Charge transfer with three strictly correlated electrons on 10 sites of a square lattice

A finite lattice model has three electrons, at most one per site. The sites are A (1,0), B (2,0), C (0,1), D (1,1), E (0,2), F (1,2), G (2,2), H (3,2), J (1,3), K (1,4):

    A B
  C D
  E F G H
    J
    K

The Coulomb pair energy 60/r is rounded to w = 60, 42, 30, 27, 21, 20, 19, 15, 15 at squared distances r² = 1, 2, 4, 5, 8, 9, 10, 16, 17. For 0 ≤ x ≤ 0.4 the mean occupations are ρ = A 0.5, B 0.6 − x, C 0.3, D 0.4 − x, E 0.2, F 0.3, G 0.3, H 0.3, J 0.1 + x, K x. A plan is a mixture of configurations (lists of occupied sites) with these means, and V(x) is the least mean repulsion of any plan.

The pair energies are
   B  C  D  E  F  G  H  J  K
A 60 42 60 27 30 27 21 20 15
B    27 42 21 27 30 27 19 15
C       60 60 42 27 19 27 19
D          42 60 42 27 30 20
E             60 30 20 42 27
F                60 30 60 30
G                   60 42 27
H                      27 21
J                         60

Lower bounds. For a potential u on the sites, let c be the least of repulsion minus summed u over the 120 configurations. Averaging over a plan gives V(x) ≥ c + Σ u_i ρ_i(x), a line of slope u_J + u_K − u_B − u_D. Each u below is optimal at the stated x, and a configuration that attains c is in brackets.
1. At x = 0, u = (67, 55, 40, 68, 28, 41, 35, 19, 14, 0) has c = 117 − 163 = −46 (ABF) and Σuρ = 141.2 − 109x, so V ≥ 95.2 − 109x.
2. At x = 0.4, u = (3, 0, 8, 19, 17, 28, 21, 0, 22, 1) has c = 84 − 41 = 43 (AEG) and Σuρ = 31.8 + 4x, so V ≥ 74.8 + 4x.
3. Lines 1 and 2 cross at x ≈ 0.18, where u = (27, 15, 33, 51, 21, 37, 25, 6, 14, 0) has c = 96 − 85 = 11 (ACG) and Σuρ = 78.8 − 52x, so V ≥ 89.8 − 52x.
4. Lines 1 and 3 cross at x ≈ 0.09, where u = (61, 49, 40, 62, 28, 41, 29, 13, 14, 0) has c = 117 − 151 = −34 (ABF) and Σuρ = 128.6 − 97x, so V ≥ 94.6 − 97x.
5. Lines 2 and 3 cross at x ≈ 0.27, where u = (10, 7, 14, 26, 15, 29, 23, 6, 16, 0) has c = 84 − 48 = 36 (AEG) and Σuρ = 45.8 − 17x, so V ≥ 81.8 − 17x.
6. Lines 3 and 4 cross at x ≈ 0.11, where u = (33, 21, 36, 54, 24, 37, 25, 9, 14, 0) has c = 96 − 94 = 2 (ACG) and Σuρ = 89 − 61x, so V ≥ 91 − 61x.
7. Lines 3 and 5 cross at x ≈ 0.23, where u = (16, 13, 18, 36, 15, 33, 27, 6, 16, 0) has c = 84 − 58 = 26 (AEG) and Σuρ = 60 − 33x, so V ≥ 86 − 33x.
8. Lines 2 and 5 cross at x ≈ 0.33, where u = (9, 6, 14, 25, 16, 34, 27, 6, 21, 0) has c = 84 − 52 = 32 (AEG) and Σuρ = 47.7 − 10x, so V ≥ 79.7 − 10x.
9. Lines 5 and 7 cross at x ≈ 0.26, where u = (14, 11, 18, 34, 15, 33, 27, 6, 16, 0) has c = 84 − 56 = 28 (AEG) and Σuρ = 57 − 29x, so V ≥ 85 − 29x.

Upper bounds. At both ends, and wherever the highest line changes, a plan attains it:
x = 0: 0.2 AFH + 0.2 BCG + 0.2 BDE + 0.1 ABF + 0.1 ACG + 0.1 ADH + 0.1 BDJ costs 0.2·81 + 0.2·84 + 0.2·105 + 0.1·117 + 0.1·96 + 0.1·108 + 0.1·91 = 95.2.
Lines 1 and 4, x = 0.6/12 = 0.05: 0.25 AFH + 0.15 ACG + 0.15 BCG + 0.15 BDE + 0.15 BDJ + 0.05 ABF + 0.05 AEH + 0.05 BDK costs 0.25·81 + 0.15·96 + 0.15·84 + 0.15·105 + 0.15·91 + 0.05·117 + 0.05·68 + 0.05·77 = 89.75.
Lines 4 and 6, x = 3.6/36 = 0.1: 0.2 AFH + 0.2 BDJ + 0.1 ACG + 0.1 AEG + 0.1 AEH + 0.1 BCF + 0.1 BCG + 0.1 BDK costs 0.2·81 + 0.2·91 + 0.1·96 + 0.1·84 + 0.1·68 + 0.1·96 + 0.1·84 + 0.1·77 = 84.9.
Lines 6 and 3, x = 1.2/9 = 2/15: 4/15 AFH + 1/6 AEG + 2/15 BCJ + 2/15 BDK + 0.1 BDJ + 1/15 ACG + 1/15 BCG + 1/30 BCF + 1/30 DEH costs (4/15)·81 + (1/6)·84 + (2/15)·73 + (2/15)·77 + 0.1·91 + (1/15)·96 + (1/15)·84 + (1/30)·96 + (1/30)·89 = 1243/15.
Lines 3 and 7, x = 3.8/19 = 0.2: 0.2 AEG + 0.2 AFH + 0.2 BCJ + 0.1 AFK + 0.1 BCG + 0.1 BDJ + 0.1 DHK costs 0.2·84 + 0.2·81 + 0.2·73 + 0.1·75 + 0.1·84 + 0.1·91 + 0.1·68 = 79.4.
Lines 7 and 9, x = 1/4 = 0.25: 0.25 BCJ + 0.2 AEG + 0.15 AFH + 0.1 AFK + 0.1 DHJ + 0.05 AGK + 0.05 BCG + 0.05 BFK + 0.05 DHK costs 0.25·73 + 0.2·84 + 0.15·81 + 0.1·75 + 0.1·84 + 0.05·69 + 0.05·84 + 0.05·72 + 0.05·68 = 77.75.
Lines 9 and 5, x = 3.2/12 = 4/15: 4/15 BCJ + 0.2 AEG + 1/6 AFH + 0.1 DHJ + 1/15 AFK + 1/15 AGK + 1/15 BFK + 1/30 CGK + 1/30 DHK costs (4/15)·73 + 0.2·84 + (1/6)·81 + 0.1·84 + (1/15)·75 + (1/15)·69 + (1/15)·72 + (1/30)·73 + (1/30)·68 = 1159/15.
Lines 5 and 8, x = 2.1/7 = 0.3: 0.2 AEG + 0.2 BCJ + 0.1 AFH + 0.1 AFK + 0.1 AHJ + 0.1 BFK + 0.1 CGK + 0.1 DHJ costs 0.2·84 + 0.2·73 + 0.1·81 + 0.1·75 + 0.1·68 + 0.1·72 + 0.1·73 + 0.1·84 = 76.7.
Lines 8 and 2, x = 4.9/14 = 0.35: 0.2 AEG + 0.15 AFK + 0.15 BFK + 0.15 CHJ + 0.1 AHJ + 0.1 BCJ + 0.05 AGJ + 0.05 CGK + 0.05 DHJ costs 0.2·84 + 0.15·75 + 0.15·72 + 0.15·73 + 0.1·68 + 0.1·73 + 0.05·89 + 0.05·73 + 0.05·84 = 76.2.
x = 0.4: 0.2 AFK + 0.2 CHJ + 0.1 AEG + 0.1 AGJ + 0.1 AHJ + 0.1 BEJ + 0.1 BFK + 0.1 CGK costs 0.2·75 + 0.2·73 + 0.1·84 + 0.1·89 + 0.1·68 + 0.1·82 + 0.1·72 + 0.1·73 = 76.4.
Mixing neighbouring plans attains it in between, so V is exact throughout. Its greatest sag below its end-to-end chord is 6.4, and relative to that the largest gap was 76% with 2 lines, 21% with 3 or 4, 8.5% with 5 or 6, 3.6% with 7 and 0.78% with 8.

At a kink two potentials are optimal, so their difference stops a combination of counts n from fluctuating:
x | slope | in every optimal plan
0.05 | −109 → −97 | n(CEFJK) = 1
0.1 | −97 → −61 | n(JK) − n(D) − 6n(AB) = −6, and also n(AB) = 1
2/15 | −61 → −52 | n(FGJK) − n(AB) = 0
0.2 | −52 → −33 | 17n(GJ) + 15n(HK) + 13n(B) + 11n(F) + 9n(E) + 4n(A) = 30, and also n(ACD) = 1
0.25 | −33 → −29 | n(ABD) = 1
4/15 | −29 → −17 | n(EHJK) − n(D) = 1
0.3 | −17 → −10 | 6n(FJ) + 5n(G) + 2n(E) + n(CHK) = 7, and also n(FGJ) = 1
0.35 | −10 → 4 | n(EJK) = 1
For any bias b between −97 and −61, V(x) − bx is least at x = 0.1.